Bounding an observable with 2-RDM conditions: 8 electrons in 7 orbitals of the molecule CN1B=C1 with its C1–N bond stretched to 3.40 Å

The molecule C₂H₄BN (SMILES CN1B=C1, with its heavy atoms numbered from the left), with its C1–N bond stretched from 1.42 to 3.40 Å. Its heavy atoms lie in the xy plane. Bond lengths in Å: N–B 1.47; B–C4 1.54; N–C4 1.27. We keep 8 electrons in 7 localized RHF/6-31G orbitals, and freeze the other 20. Filled in the mean field: 1 = sp(N), 2 = σ(N–B), 3 = πz(N–B–C4), 4 = sp(C1) − sp(B). Empty: 5 = p(C1) + sp(B), 6 = πz*(N–C4), 7 = pz(B).

H = Σ h_pq E_pq + ½ Σ (pq|rs)(E_pq E_rs − δ_qr E_ps), where E_pq = a_p†a_q + b_p†b_q, and a and b annihilate up and down electrons. Our bounds are for this finite model, defined by these rounded integrals, with h_pq = h_qp, (pq|rs) = (qp|rs) = (rs|pq) and all others zero. Repulsion integrals under 8 were replaced by their mean field. All energies are in millihartree.
h11 = −3534, h22 = −3817, h33 = −3167, h44 = −2177, h55 = −1804, h66 = −2798, h77 = −2434, h12 = −142, h14 = 89, h15 = 414, h24 = 71, h25 = −20, h36 = −537, h37 = 183, h45 = 256, h67 = 243
(11|11) = 696, (11|22) = 510, (11|33) = 438, (11|44) = 220, (11|55) = 256, (11|66) = 451, (11|77) = 291, (22|22) = 699, (22|33) = 460, (22|44) = 293, (22|55) = 236, (22|66) = 453, (22|77) = 395, (33|33) = 464, (33|44) = 247, (33|55) = 220, (33|66) = 481, (33|77) = 342, (44|44) = 381, (44|55) = 252, (44|66) = 230, (44|77) = 369, (55|55) = 369, (55|66) = 224, (55|77) = 217, (66|66) = 536, (66|77) = 323, (77|77) = 459
(12|12) = 39, (13|13) = 36, (15|15) = 40, (16|16) = 42, (17|17) = 10, (23|23) = 28, (24|24) = 8, (26|26) = 24, (27|27) = 12, (36|36) = 142, (37|37) = 51, (45|45) = 114, (47|47) = 59, (57|57) = 15, (67|67) = 29
(11|12) = 16, (11|14) = −20, (11|15) = −119, (11|36) = 148, (11|37) = −81, (11|45) = 8, (11|67) = −71, (22|12) = 34, (22|14) = −21, (22|15) = −80, (22|25) = 11, (22|36) = 125, (22|37) = −29, (22|45) = −54, (22|67) = −48, (33|14) = −16, (33|15) = −57, (33|36) = 36, (33|37) = −56, (33|45) = −31, (33|67) = −20, (44|14) = −15, (44|36) = 8, (44|37) = 47, (44|45) = −92, (55|14) = 16, (55|15) = 25, (55|36) = 13, (55|45) = 72, (66|14) = −16, (66|15) = −60, (66|37) = −78, (66|45) = −21, (66|67) = −9, (77|14) = −22, (77|15) = −25, (77|25) = 11, (77|36) = 17, (77|37) = 47, (77|45) = −111
(12|15) = −9, (12|36) = 19, (13|16) = 37, (13|17) = −17, (13|23) = 13, (13|26) = 15, (13|56) = −8, (14|15) = 10, (14|45) = 22, (15|36) = −38, (15|37) = 18, (15|45) = 19, (15|67) = 18, (16|17) = −19, (16|23) = 16, (16|26) = 18, (23|26) = 24, (23|47) = −12, (26|47) = −8, (27|47) = −12, (34|47) = 18, (34|57) = −9, (36|37) = −15, (36|67) = −61, (37|45) = −32, (37|67) = 11, (47|57) = −29

We want two-sided bounds on A = E73, the one-electron density matrix element between πz(N–B–C4) and pz(B), in the lowest singlet. Which conditions matter for it? The variational 2-RDM (two-electron reduced density matrix) lower bound, or bootstrap, is a semidefinite program. Its unknowns are the one- and two-body moments (expectation values), and it minimizes ⟨H⟩ under conditions that the true state meets. The moments that it finds, the minimizer, need not be those of any state. They can be taken real, and averaged over spin rotations and the changes of orbitals' signs that leave H unchanged. We start with the sum rules ⟨N⟩ = 8, ⟨E_pq N⟩ = 8⟨E_pq⟩ and ⟨S²⟩ = 0, and with ⟨O†O⟩ ≥ 0 for every O that removes two electrons (the P condition), adds two (Q) or moves one (G). To bound A, we minimize ⟨A⟩ or ⟨−A⟩ instead, with the ceiling ⟨H⟩ ≤ −14787.93, which is just above the energy of multireference CISD (up to two electrons moved from 2222000 or 2220200). We build several such CI states with the help of the exact eigenvector, and pick one with a small error. At each step we try further conditions, going on to larger ones, up to a limit, if none gains much. We shortlist them by their results, and from that list keep the cheapest that narrows the range at least two thirds as much as the best. Tables also give the gain in the energy bound.

For orbital 1, say, α1 = a1†a1, β1 = b1†b1, α1′ = 1 − α1, n1 = E11, m1 = 2 − n1, S1 is its spin, and z1, s1 and d1 project on zero, single and double occupation. A configuration lists the number of electrons in each orbital. We compare with a trial state, here the lowest singlet eigenvector, at −14791.779. Its main configurations, with their weights rounded down, are 2222000 75.4%, 2220200 9.8%, 2221100 7.8%, 2202020 1.9%, 2211101 1.3%, 2122100 0.45%. Numbers are computed in floating point unless they are called proved. Proved bounds are rounded outwards. Unproved energies and gains can be off by 1 in their last digit, as we round them so that they add up. Working uses the printed numbers, an expectation value given without working uses the unrounded moments, and a 0 may be a small number rounded.

The trial state has ⟨A⟩ = 0.1104. Adding λA to H, made Hermitian, would change its energy by λ⟨A⟩ − ½χλ² to second order, with χ = 2.33 per hartree. So actual states with a small extra energy g can shift ⟨A⟩ by about √(2χg). P, Q and G bound the energy by −14808.828, which is g = 20.898 below the ceiling, and that suggests a range of ±0.3121. Diagonalizing H + λA for all λ shows that actual singlet states within that g shift it by −0.3235 and +0.2902 at most.

Step 1. The range is −0.2071 to 0.3887, a width of 0.5958. We always look at the end that is further from the trial state's value. Here that is the lower end, the minimizer of ⟨A⟩. We show a few of the moments, rounded, in units of 10⁻⁴. We mostly pick ones that differ a lot from the trial state's, or that A or a test below depends on.
moment | meaning | trial state | minimizer
d6 | πz*(N–C4) doubly occupied | 251 | 402
m4 | holes in orbital 4 | 3154 | 2160
m3n7 | holes in πz(N–B–C4) times electrons in pz(B) | 344 | 1337
S4·S5 | spin correlation of orbital 4 and orbital 5 | −682 | −274
E73 | an electron from πz(N–B–C4) to pz(B) | 1104 | −2071
E63² | a pair from πz(N–B–C4) to πz*(N–C4) | −2963 | −3650
E63E67 | electrons from πz(N–B–C4) to πz*(N–C4) and from pz(B) to πz*(N–C4) | −170 | 410
Against the trial state, the minimizer changes the terms of H that move no electrons by +16.55. Among the others, it saves most on moving a pair from πz(N–B–C4) to πz*(N–C4) (−9.75), then two electrons from sp(N) and πz(N–B–C4) to orbital 5 and πz*(N–C4) (−7.11), then two electrons from πz(N–B–C4) and pz(B) to πz*(N–C4) (−7.08).
With K = n5 + n6 + n7 electrons excited, ⟨K(K − 1)⟩/⟨K⟩ would be 1 for double excitations alone. It is 0.90 in the trial state and 1.79 in the minimizer, whose excitations come in larger bunches.

In the first two steps we search separately for broken equations ⟨[H, E_pq]⟩ = 0, and may reserve a numbered test for one of them, even if other kinds of test promise more. To find the other numbered tests, we scan thousands of simple inequalities at the minimizer, and pick a few that it breaks, favouring short ones with a large estimated gain.

(1) An eigenstate's energy doesn't change to first order when πz(N–B–C4) is rotated into pz(B), so ⟨[H, E73]⟩ = 0. We write out the commutator's largest terms, with the moments as plain numbers, and add the others last.
⟨[H, E73]⟩ = ⟨516 E73 − 61 E63² − 80 E73E54 − 76 m4 − 119 E54 + 145 m1 − 95 n6 + …⟩ = 516(−0.2071) − 61(−0.365) − 80(0.2356) − 76(0.216) − 119(0.0881) + 145(0.0654) − 95(0.0888) + 13.13 ≈ −116.17, which is impossible.

(2) An odd number of electrons in πz(N–B–C4), πz*(N–C4) and pz(B) leaves a net spin. With Y = m3 − n6 − n7 + 1 and T = S3 + S6 + S7, Y + 2Tz is odd, so its square is at least 1, and averaging over rotations gives 3Y² + 4T² ≥ 3.
⟨Y²⟩ = ⟨1 + 3 m3 − n6 − n7 + 2 z3 + 2 d6 + 2 d7 − 2 m3n6 − 2 m3n7 + 2 n6n7⟩ = 10000 + 3(1234) − 888 − 1004 + 2(367) + 2(402) + 2(237) − 2(1608) − 2(1337) + 2(881) = 9694
⟨T²⟩ = ⟨¾ s3 + ¾ s6 + ¾ s7 + 2 S3·S6 + 2 S3·S7 + 2 S6·S7⟩ = ¾(501) + ¾(84) + ¾(531) + 2(−77) + 2(−318) + 2(25) = 97
⟨3Y² + 4T² − 3⟩ = 3(9694) + 4(97) − 30000 = −530, which is impossible. The trial state gives 225.

(3) W = S3·S6 − S1·S6 vanishes unless πz*(N–C4) has an unpaired electron. If only orbital 3 has one too, W ≥ −¾, and if only 1 has, W ≥ −¼. If both have, W is 0 in the quartet and ±½√3 in the doublets. So, rounding down, W ≥ −⅞ s6.
⟨⅞ s6 + S3·S6 − S1·S6⟩ = ⅞(84) + (−77) − 46 = −49.5, which is impossible. The trial state gives 24.

Erdahl's T1 condition is ⟨O†O + OO†⟩ ≥ 0 for any sum O of products of three annihilators. The three-body terms cancel. T2 is like T1, but for products of a creator followed by two annihilators. T2′ extends T2 by letting each of its two squares add its own single annihilators, on any of the same orbitals, to O. Braces limit O to some orbitals. Three sets in braces give the orbitals for each of O's three factors. Doublet or quartet limits O to that spin. We can ask that a few orbitals have a positive reduced density matrix, with only the electron numbers and spins that the other orbitals can complete. Its higher moments are new unknowns, shared with any other condition on those orbitals. The Brillouin conditions are ⟨[H, E_pq]⟩ = 0, which holds in any eigenstate.
A condition's cost is its number of Lagrange multipliers: one for an equation or inequality, and r(r + 1)/2 for each spin block with r rows, which makes 3724 for P, Q and G.
To search for good orbitals for a type of condition, we estimate the gains of many choices for the end that we look at, solve with up to three of the most promising, and list the best for that end. Other candidates may just take the orbitals of a numbered test. In all we solve with 14 conditions, and list 9.
condition | cost | energy gain | least ⟨A⟩ | greatest ⟨A⟩ | width
(1) alone | 1 | 0.000 | −0.0743 | 0.2388 | 0.3131
(2) alone | 1 | 0.266 | −0.2067 | 0.3874 | 0.5941
Brillouin conditions | 21 | 0.000 | −0.0555 | 0.2277 | 0.2832
quartet T1 on {1,3,5,6,7} | 55 | 0.615 | −0.2014 | 0.3870 | 0.5884
T2′ on {3,6} | 81 | 0.000 | −0.2069 | 0.3887 | 0.5956
density matrix of {3,6,7} | 105 | 3.074 | −0.1899 | 0.3671 | 0.5570
density matrix of {1,3,6} | 105 | 0.673 | −0.1991 | 0.3866 | 0.5857
(3) for every choice of orbitals | 210 | 0.060 | −0.2062 | 0.3885 | 0.5947
quartet T2 on {4,5,7}†{1,4,5,7}{3,4,5,7} | 465 | 2.552 | −0.1824 | 0.3790 | 0.5614
The Brillouin conditions close 0% of the energy gap, but 52% of the range. We keep (1) alone.

Step 2. We look at the lower end, the minimizer of ⟨A⟩.
moment | meaning | trial state | minimizer
d6 | πz*(N–C4) doubly occupied | 251 | 454
m4 | holes in orbital 4 | 3154 | 1728
m3n6 | holes in πz(N–B–C4) times electrons in πz*(N–C4) | 992 | 1874
E73 | an electron from πz(N–B–C4) to pz(B) | 1104 | −743
E63² | a pair from πz(N–B–C4) to πz*(N–C4) | −2963 | −3922
⟨K(K − 1)⟩/⟨K⟩ is 2.08, against 0.90 in the trial state.

(4) The spin of sp(N) can couple to πz*(N–C4) only while that holds one electron, and S1·S6 is −¾ in a singlet and ¼ in a triplet. So S1·S6 ≤ ¼ s6.
⟨¼ s6 − S1·S6⟩ = ¼(107) − 68 ≈ −41, which is impossible. The trial state gives 13.7.

(5) An odd number of electrons in sp(N), πz(N–B–C4) and πz*(N–C4) leaves a net spin. With Y = m1 + m3 − n6 − 1 and T = S1 − S3 − S6, Y + 2Tz is odd, so 3Y² + 4T² ≥ 3.
⟨Y²⟩ = ⟨1 − m1 − m3 + 3 n6 + 2 z1 + 2 z3 + 2 d6 + 2 m1m3 − 2 m1n6 − 2 m3n6⟩ = 10000 − 1010 − 1166 + 3(1014) + 2(131) + 2(432) + 2(454) + 2(453) − 2(623) − 2(1874) = 8812
⟨T²⟩ = ⟨¾ s1 + ¾ s3 + ¾ s6 − 2 S1·S3 − 2 S1·S6 + 2 S3·S6⟩ = ¾(747) + ¾(303) + ¾(107) − 2(−54) − 2(68) + 2(−88) ≈ 664
⟨3Y² + 4T² − 3⟩ = 3(8812) + 4(664) − 30000 = −908, which is impossible. The trial state gives 241.

We solve with 15 conditions, and list 9.
condition | cost | energy gain | least ⟨A⟩ | greatest ⟨A⟩ | width
(5) alone | 1 | 0.101 | −0.0733 | 0.2388 | 0.3121
(4) alone | 1 | 0.000 | −0.0740 | 0.2388 | 0.3128
density matrix of {1,6} | 15 | 0.000 | −0.0740 | 0.2388 | 0.3128
Brillouin conditions | 21 | 0.000 | −0.0555 | 0.2277 | 0.2832
density matrix of {4,5,7} | 105 | 2.291 | −0.0589 | 0.2379 | 0.2968
density matrix of {1,3,6} | 105 | 0.673 | −0.0693 | 0.2388 | 0.3081
T2′ on {3,7}†{3,6}{3,6,7} | 274 | 1.127 | −0.0716 | 0.2349 | 0.3065
density matrices of {1,3,6}, {1,4,5}, {3,6,7} and {4,5,7} | 420 | 7.381 | −0.0318 | 0.2244 | 0.2562
T1 on {1,3,4,5,7} | 875 | 5.465 | −0.0316 | 0.2301 | 0.2617
The Brillouin conditions close 0% of the energy gap, and 10% of the range. We keep the density matrices of {1,3,6}, {1,4,5}, {3,6,7} and {4,5,7}.

Step 3. We look at the lower end, the minimizer of ⟨A⟩. The unit is now 10⁻³.
moment | meaning | trial state | minimizer
m4 | holes in orbital 4 | 315 | 148
n5 | electrons in orbital 5 | 323 | 167
E73 | an electron from πz(N–B–C4) to pz(B) | 110 | −32
E63² | a pair from πz(N–B–C4) to πz*(N–C4) | −296 | −368
E51E63 | electrons from sp(N) to orbital 5 and from πz(N–B–C4) to πz*(N–C4) | 108 | 216
⟨K(K − 1)⟩/⟨K⟩ is 1.38, against 0.90 in the trial state.

Three-positivity is ⟨O†O⟩ ≥ 0 for every O with terms of degree one and three, with the three-body moments as new unknowns.
We solve with 19 conditions, and list 10.
condition | cost | energy gain | least ⟨A⟩ | greatest ⟨A⟩ | width
Brillouin conditions | 21 | 0.055 | −0.0117 | 0.2132 | 0.2249
T1 on {3,4,5,7} | 220 | 0.598 | −0.0217 | 0.2226 | 0.2443
T2 on {1,4,5}†{3,4}{4,7} | 276 | 0.002 | −0.0315 | 0.2244 | 0.2559
density matrix of {3,4,5,7} | 902 | 2.173 | −0.0148 | 0.2127 | 0.2275
three-positivity on {3,4,7} | 1094 | 0.228 | −0.0315 | 0.2203 | 0.2518
density matrices of {1,3,6,7} and {3,4,5,7} | 1804 | 3.000 | −0.0080 | 0.2090 | 0.2170
T1 on {1,3,4,5,6,7} | 2695 | 2.917 | −0.0087 | 0.2130 | 0.2217
T2 on {3,4,5,6,7}†{4,5,7}{3,4,5,7} | 3315 | 0.999 | −0.0254 | 0.2174 | 0.2428
all of T1 | 6958 | 4.737 | 0.0009 | 0.2035 | 0.2026
T2 on {1,3,4,5,6,7}†{3,5,7}{1,4,5,7} | 8745 | 1.614 | −0.0218 | 0.2136 | 0.2354
We keep the density matrices of {1,3,6,7} and {3,4,5,7}.

Step 4. We look at the lower end, the minimizer of ⟨A⟩. The unit is now 10⁻⁴.
moment | meaning | trial state | minimizer
m4 | holes in orbital 4 | 3154 | 1542
n5 | electrons in orbital 5 | 3229 | 1606
m1n5 | holes in sp(N) times electrons in orbital 5 | 152 | 577
E73 | an electron from πz(N–B–C4) to pz(B) | 1104 | −80
E63² | a pair from πz(N–B–C4) to πz*(N–C4) | −2963 | −3608
⟨K(K − 1)⟩/⟨K⟩ is 1.28, against 0.90 in the trial state.

(6) This tests the amplitude for moving an electron from σ(N–B) to orbital 4 with the T1 operators u = a1a4a5, v = a1a2a5 and w = a2a4a5, writing (u,v) for ⟨u†v + vu†⟩.
(u,u) = ⟨α1α4α5 + α1′α4′α5′⟩ = ⟨½ n5 + ¼ m1m4 − ¼ m1n5 − ¼ m4n5 + ⅓ S1·S4 + ⅓ S1·S5 + ⅓ S4·S5⟩ = ½(1606) + ¼(184) − ¼(577) − ¼(2356) + ⅓(−48) + ⅓(−183) + ⅓(−101) ≈ 5.1
(v,v) = ⟨α1α2α5 + α1′α2′α5′⟩ = ⟨½ n5 + ¼ m1m2 − ¼ m1n5 − ¼ m2n5 + ⅓ S1·S2 + ⅓ S1·S5 + ⅓ S2·S5⟩ = ½(1606) + ¼(51) − ¼(577) − ¼(76) + ⅓(−8) + ⅓(−183) + ⅓(−13) = 584.5
(w,w) = ⟨α2α4α5 + α2′α4′α5′⟩ = ⟨½ n5 + ¼ m2m4 − ¼ m2n5 − ¼ m4n5 + ⅓ S2·S4 + ⅓ S2·S5 + ⅓ S4·S5⟩ = ½(1606) + ¼(71) − ¼(76) − ¼(2356) + ⅓(−23) + ⅓(−13) + ⅓(−101) ≈ 167
(u,v) = ⟨−a4†a2α1′ + a4†a2α5⟩ = ⟨−⅙ E42m1 + ⅙ E42n5 − ⅙ E41E12 − ⅙ E52E45⟩ = −⅙(38) + ⅙(−233) − ⅙(52) − ⅙(166) = −81.5
(u,w) = ⟨−a2†a1α4′ + a2†a1α5⟩ = ⟨−⅙ E21m4 + ⅙ E21n5 − ⅙ E24E41 − ⅙ E51E25⟩ = −⅙(9) + ⅙(11) − ⅙(−4) − ⅙(−66) = 12
(v,w) = ⟨a4†a1α2′ − a4†a1α5⟩ = ⟨⅙ E41m2 − ⅙ E41n5 + ⅙ E42E21 + ⅙ E51E45⟩ = ⅙(9) − ⅙(−507) + ⅙(−5) + ⅙(270) ≈ 130
For O = 5u + v − w, (O,O) = 25(5.1) + 584.5 + 167 + 10(−81.5) − 10(12) − 2(130) = −316, which is impossible. The trial state gives 482.

The stability condition is ⟨[O†, [H, O]]⟩ ≥ 0 for every combination O of the E_pq, which keeps N and S and so can't lower the energy.
We solve with 22 conditions, and list 10. From a long list like this one we also drop some at random, but never the best of all for that end.
condition | cost | energy gain | least ⟨A⟩ | greatest ⟨A⟩ | width
Brillouin conditions | 21 | 0.039 | 0.0071 | 0.2001 | 0.1930
T1 on {5}{1,2}{2,4} | 34 | 0.048 | −0.0075 | 0.2090 | 0.2165
T1 on {1,2,4,5} | 220 | 0.220 | −0.0069 | 0.2085 | 0.2154
density matrices of {1,2,3}, {1,2,4}, {1,2,5} and {1,2,6} | 420 | 0.000 | −0.0078 | 0.2090 | 0.2168
quartet T1 | 630 | 0.441 | −0.0047 | 0.2081 | 0.2128
stability condition | 1225 | 0.000 | −0.0080 | 0.2090 | 0.2170
T1 on {3,4,5,6}{3,4,5,6,7}{1,2,4,5,6,7} | 4381 | 1.434 | 0.0006 | 0.2036 | 0.2030
quartet T2 on {1,2,4,5,7}†{1,3,4,5,6,7}{2,3,4,5,6,7} | 5565 | 0.827 | −0.0020 | 0.2054 | 0.2074
all of T1 | 6958 | 2.325 | 0.0059 | 0.1991 | 0.1932
T2′ on {1,3,4,5,6,7}†{6,7}{1,3,4,5,6,7} | 10263 | 1.536 | −0.0012 | 0.2018 | 0.2030
We keep the Brillouin conditions.

Step 5. We look at the lower end, the minimizer of ⟨A⟩.
moment | meaning | trial state | minimizer
m4 | holes in orbital 4 | 3154 | 1554
n5 | electrons in orbital 5 | 3229 | 1559
E73 | an electron from πz(N–B–C4) to pz(B) | 1104 | 71
E63² | a pair from πz(N–B–C4) to πz*(N–C4) | −2963 | −3712
E51E63 | electrons from sp(N) to orbital 5 and from πz(N–B–C4) to πz*(N–C4) | 1076 | 2005
⟨K(K − 1)⟩/⟨K⟩ is 1.27, against 0.90 in the trial state.

A triangle inequality says that the probabilities of an occupation pattern on three spin orbitals and of its opposite have a nonnegative sum.
We solve with 15 conditions, and list 8.
condition | cost | energy gain | least ⟨A⟩ | greatest ⟨A⟩ | width
all triangle inequalities | 728 | 0.000 | 0.0071 | 0.2001 | 0.1930
T1 on {2,4}{3,6,7}{1,2,4,5} | 786 | 0.173 | 0.0097 | 0.1984 | 0.1887
density matrix of {1,3,5,6} | 902 | 0.738 | 0.0126 | 0.1976 | 0.1850
T1 on {1,3,4,5,6,7} | 2695 | 0.832 | 0.0141 | 0.1971 | 0.1830
T2 on {3,5,6}†{4,6,7}{1,3,4,5} | 2976 | 0.010 | 0.0074 | 0.2001 | 0.1927
all of T1 | 6958 | 2.291 | 0.0205 | 0.1902 | 0.1697
T2 on {1,2,3,4,5,6,7}†{6,7}{1,3,4,5} | 7924 | 0.080 | 0.0086 | 0.1995 | 0.1909
quartet T2 on {1,3,4,5,6,7}†{1,3,4,5,6,7}{2,3,4,5,6,7} | 8001 | 1.454 | 0.0154 | 0.1930 | 0.1776
We keep all of T1.

In one more step we solve with 8 conditions, but the one that we would keep narrows the range by under 1%. We stop without it.

For comparison, we add whole conditions to P, Q and G in place of ours.
condition | cost | energy gap | width | width with the Brillouin conditions too
all of T1 | 6958 | 5.287 | 0.4039 | 0.1805
all of T2′ | 74781 | 1.261 | 0.3071 | 0.1360

For the conditions that we kept, the Lagrange multipliers write A and −A as constants plus terms with nonnegative expectation values (sum-of-squares certificates, too long to print). Rounding them and the trial state, checking in exact arithmetic and rounding the result outwards proves 0.0205 ≤ ⟨A⟩ ≤ 0.1902.